Band bottom of a rectangular array of dots and antidots with plane group p2mm

A particle in the infinite continuum has H = −∇²/(4π²) + V. The cell is spanned by perpendicular vectors of lengths 1 and 1.25. With centres in fractional coordinates, V = 12 in squares of side 0.32 (parallel to the axes) centred at (1/4, 0.3), (1/4, 0.7), (3/4, 0.3) and (3/4, 0.7); V = −12 in a square of side 0.22 (parallel to the axes) centred at (0, 0); and V = 0 elsewhere. Bound its least energy E₀.

Bounds are rounded outwards (lower ones down, upper ones up), and each term in a sum's upper bound is rounded up. Percentage widths come from the printed numbers.

The squares fill f = 4×0.32²/1.25 ≈ 0.32768 and 0.22²/1.25 ≈ 0.03872 of the cell. So ⟨V⟩ ≈ 3.4675, its variance is σ² ≈ 40.74, and −12 ≤ E₀ ≤ 3.47. Wave vectors are listed in the reciprocal basis, so exp(2πi G·r) is periodic for integers G = (h, j), and |G|² = h² + 0.64j². The ground state is periodic, and every wave but the constant has kinetic energy t = |G|² ≥ 0.64. Temple's bound fails, since 0.64 − 12 doesn't exceed ⟨V⟩. Capping all those t at 0.64 lowers H to 0.64 + V minus 0.64 times the projector on the constant. So E is a lower bound if 0.64 + V − E is positive, with harmonic mean at least 0.64. At E = −11.39 that mean is 1/(0.32768/24.03 + 0.03872/0.03 + 0.6336/12.03) ≈ 0.737.

The Fourier coefficients are V(G) = Σ V f F S, where F is the product of sin x/x at x = π × side × each Cartesian component of G, and S is the mean of exp(−2πi G·r) over the centres. Let w sum |V(G)|² over a set of equivalent G, so that by Parseval the w total σ². Off the constant, H ≥ t − 12, so by the Schur complement any E below −11.36 with Σ w/(t − 12 − E) ≤ ⟨V⟩ − E is a lower bound. Try E = −12.12, with F and w calculated from unrounded values:

G | count | t | F | S | w | w/(t + 0.12) ≤
(0, 1) | 2 | 0.64 | 0.896, 0.950 | −0.309, 1 | 4.6794 | 6.158
(1, 0) | 2 | 1 | 0.840, 0.922 | 0, 1 | 0.367 | 0.328
(1, 1) | 4 | 1.64 | 0.752, 0.876 | 0, 1 | 0.663 | 0.377
(0, 2) | 2 | 2.56 | 0.621, 0.808 | −0.809, 1 | 11.063 | 4.128
(1, 2) | 4 | 3.56 | 0.522, 0.745 | 0, 1 | 0.480 | 0.131
(2, 0) | 2 | 4 | 0.450, 0.711 | −1, 1 | 8.818 | 2.141
(2, 1) | 4 | 4.64 | 0.403, 0.675 | 0.309, 1 | 0.124 | 0.027
(0, 3) | 2 | 5.76 | 0.276, 0.601 | 0.809, 1 | 0.718 | 0.123

The remaining 13.8276, or 34% of σ², has t ≥ 6.56 and adds at most 2.070. The total, 15.483, is under ⟨V⟩ − E ≥ 15.587, so E₀ ≥ −12.12, which is worse than −11.39, and even than min V.

Now keep all waves below t = Λ, and write [g] for a function's matrix in them. Schur's bound subtracts ([V²] − [V]²)/(Λ − 12 − E) from [V]. Capping the kinetic energy at Λ replaces [V] by [1/(Λ + V − E)]⁻¹ − Λ + E, since a positive g is at least [1/g]⁻¹. Either way, E is a lower bound if t plus that matrix has no eigenvalue below E.

waves | Λ | Ritz (upper) | Schur | capped | width/(⟨V⟩ − E₀) | time
1 | 0.640 | 3.47 | −13.73 | −11.39 | 141% | 4 ms
9 | 2.56 | −1.65 | −13.36 | −9.94 | 79% | 5 ms
23 | 6.56 | −4.68 | −11.55 | −8.29 | 34% | 6 ms
71 | 18.6 | −6.82 | −7.69 | −7.34 | 4.9% | 10 ms
199 | 51.6 | −7.00 | −7.13 | −7.11 | 1.0% | 45 ms
603 | 153 | −7.039 | −7.059 | −7.058 | 0.18% | 0.6 s

So −7.058 ≤ E₀ ≤ −7.039. From 71 waves on, the width falls about as Λ^−1.6. The Ritz state has kinetic energy 3.3, and 0.026% and 86% of its weight in the two sets of squares, which fill 33% and 3.9%.

Second-order perturbation theory has Σw/t ≈ 7.312 + 0.367 + 0.404 + 4.321 + 0.135 + 2.205 + 0.027 + 0.125, plus at most 2.108. Its energy, in [−13.54, −11.42], is provably too low.

At other strengths:

V scaled by | ⟨V⟩ | capped, one wave | E₀ from 199 waves
−1 | −3.47 | −11.58 | [−9.176, −9.125]
0.25 | 0.87 | −2.39 | [−0.395, −0.386]
1 | 3.47 | −11.39 | [−7.11, −7.00]
4 | 13.87 | −47.39 | [−41.31, −40.69]